Lowest level of an undecomino with repulsive and attractive walls

· · A · ·
B · C D E
F G H I J
· K · · ·

In the union of these 11 unit squares, a particle has the energy ∫|∇ψ|² + ∮αψ², so that ∂ψ/∂n + αψ = 0 on the boundary. Here α = −1 along the left of BF, the top of B and the left of K; and α = 0.5 on every other wall. Bound the lowest eigenvalue λ, in the continuum, and decide its sign. Then bound the probabilities of some well-occupied squares.

Bounds, including those on probabilities, are rounded outwards (lower ones down, upper ones up). Gaps and the probabilities' ranges come from the printed numbers.

A constant ψ gives λ ≤ (0.5×16 − 1×4)/11 = 4/11. Along a straight run of squares, the energy per unit probability is at least the lowest level of an interval with the same length and end coefficients.

direction | runs | length | α at the ends | level ≥
along x | A | 1 | 0.5, 0.5 | 0.9219
along x | B, K | 1 | −1, 0.5 | −1.1833
along x | CDE | 3 | 0.5, 0.5 | 0.2644
along x | FGHIJ | 5 | −1, 0.5 | −1.0001
along y | ACH | 3 | 0.5, 0.5 | 0.2644
along y | BF | 2 | −1, 0.5 | −1.0240
along y | DI, EJ, GK | 2 | 0.5, 0.5 | 0.4267

No square's two runs are cheaper than B's, so slicing gives λ ≥ −2.2073.

From above, try a piecewise bilinear ψ with these corner values:

 ·  ·  0  0  ·  ·
18  8  0  0  0  0
 7  2  0  0  0  0
 3  1  0  0  0  0
 ·  0  0  ·  ·  ·

Summed over A to K, ∫|∇ψ|² = (0 + 796 + 0 + 0 + 0 + 120 + 16 + 0 + 0 + 0 + 4)/6 = 156 and ∫ψ² = (0 + 3148 + 0 + 0 + 0 + 438 + 28 + 0 + 0 + 0 + 4)/36 = 201/2. The integral of ψ² is 1111/3 where α = −1 and 101/3 where α = 0.5. So λ ≤ −395/201 ≤ −1.965.

Hersch's method gives each shared edge its own number p, and adds p∫ψ² over that edge to the energy on one side and −p∫ψ² on the other, which changes nothing in total. Each square then separates into intervals with these Robin coefficients at their ends (α at walls), and λ is at least the lowest square's level. The table gives each interval's two coefficients and its ground state, with rounded constants and coordinates measured within the square, and adds up the exact levels, each rounded down.

square | x ends: ground state | y ends: ground state | level ≥
A | (0.5, 0.5): cos(0.960x − 0.48) | (−1.69, 0.5): cosh(1.75(1−y) + 0.29) | 0.9219 − 3.0551 = −2.1332
B | (−1, 0.5): cosh(1.09(1−x) + 0.50) | (1.08, −1): sinh(0.988y + 1.6) | −1.1833 − 0.9756 = −2.1589
C | (0.5, 1.47): cos(1.25x − 0.38) | (−1.92, 1.69): cosh(1.93(1−y) + 1.4) | 1.5574 − 3.7069 = −2.1495
D | (−1.47, 1.5): sinh(1.47(1−x) + 2.3) | (−0.33, 0.5): sin(0.0688(1−y) + 0.14) | −2.1561 + 0.0047 = −2.1514
E | (−1.5, 0.5): cosh(1.57(1−x) + 0.33) | (−0.09, 0.5): cos(0.566y + 0.16) | −2.4611 + 0.3202 = −2.1409
F | (−1, 1.84): sinh(0.889(1−x) + 0.53) | (0.5, −1.08): cosh(1.17y + 0.46) | −0.7898 − 1.3622 = −2.1520
G | (−1.84, 1.97): sinh(1.84(1−x) + 1.7) | (0.9, 0.5): cos(1.11y − 0.68) | −3.3736 + 1.2252 = −2.1484
H | (−1.97, 1.7): cosh(1.98(1−x) + 1.3) | (0.5, 1.92): cos(1.33y − 0.36) | −3.9034 + 1.7598 = −2.1436
I | (−1.7, 1.57): cosh(1.70(1−x) + 1.6) | (0.5, 0.33): cos(0.878y − 0.52) | −2.9058 + 0.7701 = −2.1357
J | (−1.57, 0.5): cosh(1.63(1−x) + 0.32) | (0.5, 0.09): cos(0.726y − 0.60) | −2.6725 + 0.5274 = −2.1451
K | (−1, 0.5): cosh(1.09(1−x) + 0.50) | (0.5, −0.9): cosh(0.986y + 0.56) | −1.1833 − 0.9719 = −2.1552

Hence λ ≥ −2.1589, set by B. Subdividing tightens this. Each row below uses the optimal p on its grid for the lower bound, and Rayleigh–Ritz with piecewise biquadratic functions for the upper one. The best trial state's kinetic energy is 1.90. Graded parts grow as 1:3:5:… from both ends.

parts per side | numbers p | functions | lower | upper | gap/kinetic energy | time
1 | 12 | 65 | −2.1579 | −2.1417 | 0.85% | 10 ms
2 equal | 68 | 217 | −2.1537 | −2.1468 | 0.36% | 20 ms
4 graded | 312 | 785 | −2.1502 | −2.1482 | 0.11% | 50 ms
8 graded | 1328 | 2977 | −2.14902 | −2.14853 | 0.026% | 0.2 s
16 graded | 5472 | 11585 | −2.14870 | −2.14857 | 0.0068% | 0.7 s

The attraction pulls λ below zero, which the bilinear trial state is the first to prove.

Add a potential ±v where the ground state has probability P. As a trial state it gives λ(±v) ≤ λ ± vP, so with λ ≤ −2.14857, Hersch's lower bounds on λ(+v) and λ(−v) confine P.

place | v | λ(+v) ≥ | λ(−v) ≥ | proved range of P | best trial state
B | 0.1 | −2.06134 | −2.23680 | 87.2% to 88.3% | 87.7%
F | 0.1 | −2.13763 | −2.16040 | 10.9% to 11.9% | 11.4%